Choosing N-representability conditions beyond P, Q and G: 7 electrons in 7 orbitals of the pentadienyl radical with its C4–C5 bond stretched to 3.35 Å

The pentadienyl radical (C₅H₇, SMILES C=C[CH]C=C, with its heavy atoms numbered from the left), with its C4–C5 bond stretched from 1.35 to 3.35 Å. Bond lengths in Å: C5–H11 1.08; C5–H12 1.07. We keep 7 electrons in 7 atom-centred combinations of ROHF/6-31G* orbitals of the doublet, and freeze the other 30. They are 1 = sp(C5→H12), 2 = s(H12), 3 = sp(C5→H11), 4 = s(H11), 5 = sp(C4→C5), 6 = sp(C5→C4), 7 = p(C5).

H = Σ h_pq E_pq + ½ Σ (pq|rs)(E_pq E_rs − δ_qr E_ps), where E_pq = a_p†a_q + b_p†b_q, and a and b annihilate up and down electrons. Our bounds are for this finite model, defined by these rounded integrals, with h_pq = h_qp, (pq|rs) = (qp|rs) = (rs|pq) and all others zero. Repulsion integrals under 6 were replaced by their mean field. All energies are in millihartree.
h11 = −3206, h22 = −2336, h33 = −3206, h44 = −2336, h55 = −1467, h66 = −2845, h77 = −2918, h12 = −421, h13 = −98, h14 = −84, h15 = 5, h16 = −3, h23 = −84, h24 = −44, h25 = −7, h26 = 3, h34 = −419, h35 = 4, h36 = −3, h45 = −7, h46 = 3, h56 = 26
(11|11) = 820, (11|22) = 505, (11|33) = 602, (11|44) = 358, (11|55) = 176, (11|66) = 554, (11|77) = 588, (22|22) = 818, (22|33) = 358, (22|44) = 257, (22|55) = 144, (22|66) = 342, (22|77) = 371, (33|33) = 819, (33|44) = 504, (33|55) = 177, (33|66) = 554, (33|77) = 588, (44|44) = 817, (44|55) = 144, (44|66) = 342, (44|77) = 371, (55|55) = 601, (55|66) = 221, (55|77) = 178, (66|66) = 584, (66|77) = 501, (77|77) = 569
(12|12) = 13, (13|13) = 40, (14|14) = 9, (16|16) = 57, (17|17) = 74, (23|23) = 9, (26|26) = 9, (34|34) = 13, (36|36) = 57, (37|37) = 74, (46|46) = 9, (67|67) = 37
(11|12) = 10, (11|14) = 34, (11|24) = −6, (11|34) = −19, (11|36) = −52, (11|46) = 24, (11|56) = −19, (22|12) = 17, (22|13) = 11, (22|14) = 18, (22|16) = −13, (22|23) = −34, (22|24) = −9, (22|26) = −38, (22|34) = −6, (22|36) = −37, (22|46) = 9, (22|56) = −6, (33|12) = −18, (33|16) = −52, (33|23) = 34, (33|24) = −6, (33|26) = 24, (33|34) = 10, (33|56) = −19, (44|12) = −6, (44|13) = 11, (44|14) = −34, (44|16) = −37, (44|23) = 18, (44|24) = −9, (44|26) = 9, (44|34) = 17, (44|36) = −13, (44|46) = −38, (44|56) = −6, (55|13) = −9, (55|16) = 11, (55|26) = 7, (55|36) = 11, (55|46) = 7, (55|56) = −15, (66|12) = −9, (66|13) = −19, (66|14) = 22, (66|16) = 22, (66|23) = 22, (66|26) = 20, (66|34) = −9, (66|36) = 22, (66|46) = 20, (66|56) = −13, (77|13) = 11, (77|14) = 14, (77|23) = 14, (77|26) = 10, (77|46) = 10, (77|56) = −13
(12|36) = −6, (13|14) = −7, (13|16) = −30, (13|23) = −7, (13|26) = −7, (13|36) = −29, (13|46) = −7, (14|16) = 13, (16|34) = −6, (16|36) = 10, (16|46) = 12, (17|37) = 41, (17|67) = 18, (23|36) = 13, (26|36) = 12, (37|67) = 18

How cheaply can we bound the energy E of the lowest doublet to within 1.5? The variational 2-RDM (two-electron reduced density matrix) lower bound, or bootstrap, is a semidefinite program. Its unknowns are the one- and two-body moments (expectation values), and it minimizes ⟨H⟩ under conditions that the true state meets. The moments that it finds, the minimizer, need not be those of any state. They can be taken real, and averaged over spin rotations and the changes of orbitals' signs that leave H unchanged. For an open shell, averaging over rotations makes the program smaller but the bound weaker. We start with the sum rules ⟨N⟩ = 7, ⟨E_pq N⟩ = 7⟨E_pq⟩ and ⟨S²⟩ = ¾, and with ⟨O†O⟩ ≥ 0 for every O that removes two electrons (the P condition), adds two (Q) or moves one (G). At each step we try further conditions, going on to larger ones, up to a limit, if none gains much. We shortlist them by their results, and from that list keep the cheapest that meets the target, or else the cheapest that gains at least half as much as the best.

For orbital 1, say, α1 = a1†a1, β1 = b1†b1, α1′ = 1 − α1, n1 = E11, q1 = n1 − 1, S1 is its spin, and s1 projects on single occupation. A configuration lists the number of electrons in each orbital. The upper bound comes from a trial state, here the lowest doublet eigenvector, at −12203.52. Its main configurations, with their weights rounded down, are 1111111 30.4%, 2011111 14.5%, 1120111 14.4%, 1102111 7.6%, 0211111 7.6%, 2020111 6.0%. Numbers are computed in floating point unless they are called proved. Proved bounds are rounded outwards. Unproved energies and gains can be off by 1 in their last digit, as we round them so that they add up. Working uses the printed numbers, an expectation value given without working uses the unrounded moments, and a 0 may be a small number rounded.

Step 1. P, Q and G give −12224.89, which leaves a gap of 21.37. We show a few of the moments, rounded, in units of 10⁻⁴. We mostly pick ones that differ a lot from the trial state's, or that a test below depends on.
moment | meaning | trial state | minimizer
s6 | sp(C5→C4) singly occupied | 9101 | 8968
S2·S7 | spin correlation of s(H12) and p(C5) | −367 | −561
S4·S7 | spin correlation of s(H11) and p(C5) | −370 | −564
S5·S6 | spin correlation of sp(C4→C5) and sp(C5→C4) | −5391 | −6595
S5·S7 | spin correlation of sp(C4→C5) and p(C5) | −3691 | −2163
E31 | an electron from sp(C5→H12) to sp(C5→H11) | 274 | 345
E65 | an electron from sp(C4→C5) to sp(C5→C4) | 4061 | 4527
Against the trial state, the minimizer changes the terms of H that move no electrons by −14.5. Among the others, it saves most on moving an electron from sp(C4→C5) to sp(C5→C4) (−6.2), then an electron from sp(C5→H12) to sp(C5→H11) (−4.1), then an electron from sp(C5→H11) to sp(C5→C4) (−2.6).

Erdahl's T1 condition is ⟨O†O + OO†⟩ ≥ 0 for any sum O of products of three annihilators. The three-body terms cancel. T2 is like T1, but for products of a creator followed by two annihilators. The negative eigenvalues of the whole T1 matrix, over spin orbitals, add up to −6327 in those units, with most weight on products of the orbitals 567 (19%), 347 (4%), 127 (4%) and 346 (3%). Those of T2 add up to −31255, led by 6†56 (5%), 6†67 (5%), 7†56 (4%) and 5†56 (3%).

To find the numbered tests, we scan thousands of simple inequalities at the minimizer, and pick a few that it breaks, favouring short ones with a large estimated gain. For contrast, we sometimes add one that it meets.

(1) W = 3 S5·S6 − 5 S6·S7 vanishes unless sp(C5→C4) has an unpaired electron. If only orbital 5 has one too, W ≥ −9/4, and if only 7 has, W ≥ −5/4. If both have, W is −½ in the quartet and −3 or 4 in the doublets. So W ≥ −3 s6.
⟨3 s6 + 3 S5·S6 − 5 S6·S7⟩ = 3(8968) + 3(−6595) − 5(2083) = −3296, which is impossible. The trial state gives 461.

(2) While p(C5) holds one electron, the other orbitals have spin 0 or 1, to make ½ in all. Then S7·S = ½(S² + S7² − (S − S7)²) is ¾ or −¼. So S7·S ≤ ¾ s7.
⟨S7·S⟩ = ⟨¾ s7 + S1·S7 + S2·S7 + S3·S7 + S4·S7 + S5·S7 + S6·S7⟩ = ¾(9930) + 556 + (−561) + 559 + (−564) + (−2163) + 2083 = 7357.5
⟨¾ s7 − S7·S⟩ = ¾(9930) − 7357.5 = 90, so it holds. The trial state gives 1536.

Braces limit O to some orbitals. Three sets in braces give the orbitals for each of O's three factors. Doublet or quartet limits O to that spin. We can ask that a few orbitals have a positive reduced density matrix, with only the electron numbers and spins that the other orbitals can complete. Its higher moments are new unknowns, shared with any other condition on those orbitals.
A condition's cost is its number of Lagrange multipliers: one for an equation or inequality, and r(r + 1)/2 for each spin block with r rows, which makes 3724 for P, Q and G. Its least eigenvalue is that of its matrix at the current minimizer, in the moments' units, with a row for each distinct product of operators. Its gain is the rise in the bound when we add it and solve again. A density matrix has a row for each allowed state. Higher moments are chosen to make the least eigenvalue as large as possible, even where kept conditions share them.
To search for good orbitals for a type of condition, we estimate the gains of many choices, solve with up to three of the most promising, and list the best. Other candidates may just take the orbitals of a numbered test. In all we solve with 12 conditions, and list 6.
condition | cost | least eigenvalue | gain
density matrix of {5,6,7} | 105 | −64 | 2.81
doublet T1 on {7}{3,5}{1,2,4,5,6} | 190 | −620 | 3.82
(1) for every choice of orbitals | 210 | – | 2.33
T1 on {2,5,6,7} | 220 | −545 | 2.65
density matrices of {1,2,7}, {3,4,7} and {5,6,7} | 315 | −64 | 4.80
T2 on {5,6,7} | 423 | −853 | 2.53
We keep the density matrix of {5,6,7}, and the gap falls to 18.56.

Step 2.
moment | meaning | trial state | minimizer
S2·S7 | spin correlation of s(H12) and p(C5) | −367 | −551
S3·S4 | spin correlation of sp(C5→H11) and s(H11) | −4212 | −4341
S4·S6 | spin correlation of s(H11) and sp(C5→C4) | −224 | −383
S5·S7 | spin correlation of sp(C4→C5) and p(C5) | −3691 | −3089
E31 | an electron from sp(C5→H12) to sp(C5→H11) | 274 | 349

The negative eigenvalues of T1 add up to −4590, led by 347 (6%), 127 (6%), 567 (6%) and 346 (4%). Those of T2 add up to −20368, led by 4†12 (2%), 2†34 (2%), 6†12 (2%) and 6†34 (2%).

(3) X = α1 + α2 + α3 + α4 + α6 − 2 takes integer values, so X(X − 1) ≥ 0.
⟨½X(X − 1)⟩ = ⟨3 − 2 α1 − 2 α2 − 2 α3 − 2 α4 − 2 α6 + α1α2 + α1α3 + α1α4 + α1α6 + α2α3 + α2α4 + α2α6 + α3α4 + α3α6 + α4α6⟩ = 30000 − 2(5682) − 2(4406) − 2(5670) − 2(4419) − 2(4833) + 102 + 3142 + 2577 + 2791 + 2565 + 1884 + 2013 + 102 + 2788 + 2017 = −39, which is impossible. The trial state gives 26.9. Mixing in 39/65.9 ≈ 59% of the trial state would repair it, so alone it can close at most that much of the gap.

(4) This tests the amplitude for moving an electron from sp(C5→H11) to s(H11) with the T2 operators u = b3†a3a4, v = b4†a3a4 and w = b7†a4a7, writing (u,v) for ⟨u†v + vu†⟩.
(u,u) = ⟨α3β3′α4 + α3′β3α4′⟩ = ⟨β3 − α3β3 + α3α4 − β3α4⟩ = 5670 − 2752 + 102 − 2996 = 24
(v,v) = ⟨α3α4β4′ + α3′α4′β4⟩ = ⟨β4 + α3α4 − α3β4 − α4β4⟩ = 4419 + 102 − 2996 − 1434 = 91
(w,w) = ⟨α4α7β7′ + α4′α7′β7⟩ = ⟨β7 + α4α7 − α4β7 − α7β7⟩ = 4977 + 2017 − 2387 − 7 = 4600
(u,v) = ⟨b4†b3 − b4†b3α3 − b4†b3α4⟩ = 4754 − 2770 − 2028 = −44
(u,w) = ⟨a3†b7†b3a7⟩ = −368
(v,w) = ⟨a7†b4†b7a3⟩ = 71
For O = 16u + 6v + w, (O,O) = 256(24) + 36(91) + 4600 + 192(−44) + 32(−368) + 12(71) = −5352, which is impossible. The trial state gives 8007. So alone it can close at most 5352/13359 ≈ 40% of the gap.

We solve with 15 conditions, and list 8.
condition | cost | least eigenvalue | gain
(3) alone | 1 | – | 0.22
(4) alone | 1 | – | 0.28
(4) with any coefficients | 6 | −20 | 0.29
T1 on {3,4,7} | 37 | −37 | 0.26
T2 on {1,2} | 39 | 1.5 | 0.00
density matrix of {3,4,7} | 105 | −4.9 | 1.12
density matrices of {1,2,7}, {3,4,7} and {5,6,7} | 315 | −5.0 | 1.99
T1 on {2,3,4}{2,4,6}{1,3,4,6} | 650 | −92 | 6.03
We keep T1 on {2,3,4}{2,4,6}{1,3,4,6}, and the gap falls to 12.53.

Step 3. The unit is now 10⁻³.
moment | meaning | trial state | minimizer
s7 | p(C5) singly occupied | 1000 | 978
S1·S7 | spin correlation of sp(C5→H12) and p(C5) | 38 | 50
S5·S7 | spin correlation of sp(C4→C5) and p(C5) | −369 | −311
E31 | an electron from sp(C5→H12) to sp(C5→H11) | 27 | 31
E65 | an electron from sp(C4→C5) to sp(C5→C4) | 406 | 437

The negative eigenvalues of T1 add up to −295, led by 347 (10%), 127 (8%), 567 (7%) and 556 (3%). Those of T2 add up to −1171, led by 6†67 (2%), 6†12 (2%), 5†12 (2%) and 6†34 (2%).

T2′ extends T2 by letting each of its two squares add its own single annihilators, on any of the same orbitals, to O.
We solve with 32 conditions, and list 12. From a long list like this one we also drop some at random, but never the best of all.
condition | cost | least eigenvalue | gain
density matrix of {3,4,7} | 105 | −0.49 | 0.49
doublet T1 on {7}{1,3,6}{2,4,6} | 153 | −8.2 | 1.19
T1 on {3,4,6,7} | 220 | −5.6 | 0.64
density matrices of {1,2,7}, {3,4,7} and {5,6,7} | 315 | −0.49 | 0.68
T2 on {3,4,7} | 423 | −3.3 | 0.17
T1 on {1,3,4,6,7} | 875 | −7.2 | 1.36
density matrix of {1,2,3,6} | 943 | −0.08 | 2.31
T2′ on {1,2,3,4,6}†{7}{1,2,3,4} | 1588 | −10 | 2.75
doublet T1 on {5,7}{1,4,5,6}{2,3,4,5,6} | 1596 | −16 | 2.44
T1 on {1,2,3,4,6,7} | 2695 | −8.7 | 4.22
T2 on {1,2,3,4}†{1,3,7}{1,2,3,4} | 3906 | −7.4 | 2.16
doublet T1 on {1,3,4,5}{1,2,3,4,5}{2,3,4,5,6,7} | 3916 | −7.9 | 3.53
We keep the density matrix of {1,2,3,6}, and the gap falls to 10.22.

Step 4. The unit is now 10⁻⁴.
moment | meaning | trial state | minimizer
s7 | p(C5) singly occupied | 10000 | 9835
S3·S4 | spin correlation of sp(C5→H11) and s(H11) | −4212 | −4286
S3·S7 | spin correlation of sp(C5→H11) and p(C5) | 381 | 477
S5·S7 | spin correlation of sp(C4→C5) and p(C5) | −3691 | −3148
E65 | an electron from sp(C4→C5) to sp(C5→C4) | 4061 | 4332
Against the trial state, the minimizer changes the terms of H that move no electrons by −4.6. Among the others, it saves most on moving an electron from sp(C4→C5) to sp(C5→C4) (−4.0), then an electron from sp(C5→H12) to sp(C5→H11) (−3.0), then an electron from sp(C5→H12) to sp(C5→C4) (−1.3).

The negative eigenvalues of T1 add up to −2649, led by 347 (11%), 127 (8%), 567 (7%) and 125 (3%). Those of T2 add up to −9943, led by 6†67 (2%), 3†37 (2%), 4†47 (2%) and 5†34 (2%).

(5) This tests the amplitude for moving two electrons from s(H11) to sp(C5→H11) and sp(C5→C4) with the T2 operators u = b3†a3a4, v = b4†a3a6, w = b3†a3a6 and x = b7†a4a7.
(u,u) = ⟨α3β3′α4 + α3′β3α4′⟩ = ⟨β3 − α3β3 + α3α4 − β3α4⟩ = 31
(v,v) = ⟨α3β4′α6 + α3′β4α6′⟩ = ⟨β4 − α3β4 + α3α6 − β4α6⟩ = 1995
(w,w) = ⟨α3β3′α6 + α3′β3α6′⟩ = ⟨β3 − α3β3 + α3α6 − β3α6⟩ = 3095
(x,x) = ⟨α4α7β7′ + α4′α7′β7⟩ = ⟨β7 + α4α7 − α4β7 − α7β7⟩ = 4606
(u,v) = ⟨−a6†b3†b4a4⟩ = 200
(u,w) = ⟨a6†a4α3 − a6†a4β3⟩ = −178
(u,x) = ⟨a3†b7†b3a7⟩ = −318
(v,w) = ⟨b4†b3 − b4†b3α3 − b4†b3α6⟩ = −357
(v,x) = 0
(w,x) = 0
For O = 20u − 2v + w + x, (O,O) = 400(31) + 4(1995) + 3095 + 4606 − 80(200) + 40(−178) + 40(−318) − 4(−357) − 4(0) + 2(0) = −6331, which is impossible. The trial state gives 7721.

We solve with 8 conditions, and list 6.
condition | cost | least eigenvalue | gain
(5) with any coefficients | 10 | −18 | 0.24
doublet T1 on {7}{2,4,5,6}{1,2,3,5,6} | 496 | −150 | 1.51
T1 on {7}{2,3,5,6}{1,2,4,5,6} | 601 | −150 | 2.23
density matrices of {1,3,4,7} and {3,4,6,7} | 1886 | −1.5 | 2.24
T2 on {3,4,6,7} | 2380 | −58 | 0.77
T1 on {1,2,3,4,6,7} | 2695 | −84 | 3.34
We keep T1 on {7}{2,3,5,6}{1,2,4,5,6}, and the gap falls to 7.99.

Step 5.
moment | meaning | trial state | minimizer
S4·S6 | spin correlation of s(H11) and sp(C5→C4) | −224 | −347
S5·S7 | spin correlation of sp(C4→C5) and p(C5) | −3691 | −3402
E65 | an electron from sp(C4→C5) to sp(C5→C4) | 4061 | 4264
E43q7 | an electron from sp(C5→H11) to s(H11), times excess electrons in p(C5) | 0 | −90
E71E73 | electrons from sp(C5→H12) to p(C5) and from sp(C5→H11) to p(C5) | 0 | −41

The negative eigenvalues of T1 add up to −1409, led by 125 (7%), 345 (6%), 126 (5%) and 346 (5%). Those of T2 add up to −5951, led by 5†12 (3%), 6†12 (2%), 6†34 (2%) and 5†34 (2%).

(6) This tests the amplitude for moving an electron from sp(C5→H11) to s(H11) with the T2′ operators u = b3†a7b7, v = b4†a7b7, w = α7a1 and x = β7′a1.
(u,u) = ⟨β3′α7β7 + β3α7′β7′⟩ = ⟨β3 − β3α7 − β3β7 + α7β7⟩ = 28
(v,v) = ⟨β4′α7β7 + β4α7′β7′⟩ = ⟨β4 − β4α7 − β4β7 + α7β7⟩ = 17
(w,w) = ⟨α1α7 + α1′α7⟩ = ⟨α7⟩ = 4988
(x,x) = ⟨α1β7′ + α1′β7′⟩ = ⟨1 − β7⟩ = 5012
(u,v) = ⟨b4†b3 − b4†b3α7 − b4†b3β7⟩ = 45
(u,w) = ⟨a7†b7†b3a1⟩ = −20
(u,x) = ⟨−a7†b7†b3a1⟩ = 20
(v,w) = ⟨a7†b7†b4a1⟩ = −2
(v,x) = ⟨−a7†b7†b4a1⟩ = 2
(w,x) = ⟨α7 − α7β7⟩ = 4977
For O = 3u − 3v + w − x, (O,O) = 9(28) + 9(17) + 4988 + 5012 − 18(45) + 6(−20) − 6(20) − 6(−2) + 6(2) − 2(4977) = −575, which is impossible. The trial state gives 0.

Three-positivity is ⟨O†O⟩ ≥ 0 for every O with terms of degree one and three, with the three-body moments as new unknowns.
We solve with 13 conditions, and list 10.
condition | cost | least eigenvalue | gain
(6) alone | 1 | – | 0.05
density matrices of {1,2,7}, {1,3,7}, {3,4,5} and {3,4,7} | 420 | −2.5 | 0.41
three-positivity on {1,3,7} | 1094 | −8.7 | 0.11
T1 on {1,2,3,4,5,6} | 2695 | −80 | 2.36
T1 on {1,2,3,4,6,7} | 2695 | −40 | 1.31
T2′ on {1,3,4,7} | 2928 | −34 | 0.19
three-positivity on {3,4,5,6} | 5732 | −43 | 0.51
all of T1 | 6958 | −80 | 3.04
quartet T2 on {1,2,3,4,6,7}†{1,3,4,5,6,7}{2,3,4,5,6,7} | 8001 | −52 | 1.97
T2′ on {1,2,3,4,6} | 10455 | −64 | 2.21
We keep T1 on {1,2,3,4,5,6}, and the gap falls to 5.63.

Step 6.
moment | meaning | trial state | minimizer
s7 | p(C5) singly occupied | 10000 | 9945
S4·S6 | spin correlation of s(H11) and sp(C5→C4) | −224 | −292
S5·S7 | spin correlation of sp(C4→C5) and p(C5) | −3691 | −3428
E31 | an electron from sp(C5→H12) to sp(C5→H11) | 274 | 301
E65 | an electron from sp(C4→C5) to sp(C5→C4) | 4061 | 4148

The negative eigenvalues of T1 add up to −204, led by 347 (11%), 127 (7%), 177 (7%) and 277 (6%). Those of T2 add up to −1607, led by 3†37 (4%), 4†34 (3%), 4†47 (3%) and 3†34 (3%).

condition | cost | least eigenvalue | gain
density matrices of {1,2,3,4} and {1,3,4,6} | 1886 | −0.36 | 1.40
doublet T1 | 6328 | −25 | 0.67
all of T1 | 6958 | −25 | 0.68
quartet T2 on {1,2,3,4,6,7}†{1,3,4,5,6,7}{2,3,4,5,6,7} | 8001 | −29 | 1.02
T2 on {1,2,3,4,7} | 9150 | −21 | 0.72
T2′ on {1,3,4,6,7} | 10455 | −50 | 1.80
T2′ on {1,2,4,6,7}†{1,3,4,7}{1,3,4,5,6} | 16850 | −45 | 2.56
We keep the density matrices of {1,2,3,4} and {1,3,4,6}, and the gap falls to 4.23.

Step 7.
moment | meaning | trial state | minimizer
s7 | p(C5) singly occupied | 10000 | 9953
S4·S7 | spin correlation of s(H11) and p(C5) | −370 | −415
S5·S7 | spin correlation of sp(C4→C5) and p(C5) | −3691 | −3472
E31 | an electron from sp(C5→H12) to sp(C5→H11) | 274 | 287
E65 | an electron from sp(C4→C5) to sp(C5→C4) | 4061 | 4158
Against the trial state, the minimizer changes the terms of H that move no electrons by −1.1. Among the others, it saves most on moving an electron from sp(C5→H12) to sp(C5→H11) (−1.9), then an electron from sp(C4→C5) to sp(C5→C4) (−1.8), then an electron from sp(C5→H11) to sp(C5→C4) (−0.8).

The negative eigenvalues of T1 add up to −178, led by 347 (18%), 127 (12%), 147 (4%) and 237 (4%).

condition | cost | least eigenvalue | gain
density matrices of {1,2,5}, {1,2,7}, {1,3,7} and {3,4,7} | 420 | −0.93 | 0.24
doublet T1 | 6328 | −27 | 0.66
all of T1 | 6958 | −27 | 0.67
We keep doublet T1, and the gap falls to 3.57.

Step 8.
moment | meaning | trial state | minimizer
s7 | p(C5) singly occupied | 10000 | 9969
S2·S7 | spin correlation of s(H12) and p(C5) | −367 | −413
S5·S7 | spin correlation of sp(C4→C5) and p(C5) | −3691 | −3491
E31 | an electron from sp(C5→H12) to sp(C5→H11) | 274 | 292
E65 | an electron from sp(C4→C5) to sp(C5→C4) | 4061 | 4152

The negative eigenvalues of T1 add up to −7, led by 127 (51%), 347 (43%), 147 (2%) and 237 (2%). Those of T2 add up to −779, led by 1†17 (5%), 3†37 (5%), 2†27 (4%) and 4†47 (4%).

condition | cost | least eigenvalue | gain
density matrices of {1,2,5}, {1,2,7}, {1,3,5} and {1,3,7} | 420 | −0.38 | 0.08
all of T1 | 6958 | −1.7 | 0.01
T2 on {1,2,3,4,7} | 9150 | −16 | 0.26
three-positivity on {1,2,3,6,7} | 21330 | −19 | 0.98
The last addition has cut the gain of all of T1 from 0.67 to 0.01. We keep three-positivity on {1,2,3,6,7}, and the gap falls to 2.59.

We stop here, at our limit of eight steps.

These eight additions cost 34538, and fall short of the target. Leaving out each addition in turn would lose 0.05, 0.00, 0.15, 0.06, 0.01, 0.92, 0.40 and 0.98. For comparison, P, Q and G would leave 5.77 with all of T1 at a cost of 6958, or 0.52 with all of T2′ at a cost of 74781.

For the member of the multiplet with Sz = S, which S₊ annihilates, instead of the average over rotations, P, Q and G alone would cost 10675 and leave an energy gap of 13.37.

For the conditions that we kept, the Lagrange multipliers write H as a constant plus terms with nonnegative expectation values (a sum-of-squares certificate, too long to print). Rounding them and the trial state, checking in exact arithmetic and rounding the result outwards proves −12206.11 ≤ E ≤ −12203.51.
Evaluating the certificate in the trial state shows where the remaining gap is, rounded so as to add up: 0.07 in P, 0.05 in Q, 0.49 in G, 0.10 in the density matrix of {5,6,7}, 0.06 in the density matrix of {1,2,3,6}, 0.15 in T1 on {7}{2,3,5,6}{1,2,4,5,6}, 0.11 in T1 on {1,2,3,4,5,6}, 0.42 in the density matrices of {1,2,3,4} and {1,3,4,6}, 0.85 in doublet T1 and 0.29 in three-positivity on {1,2,3,6,7}. The other condition has under 0.01.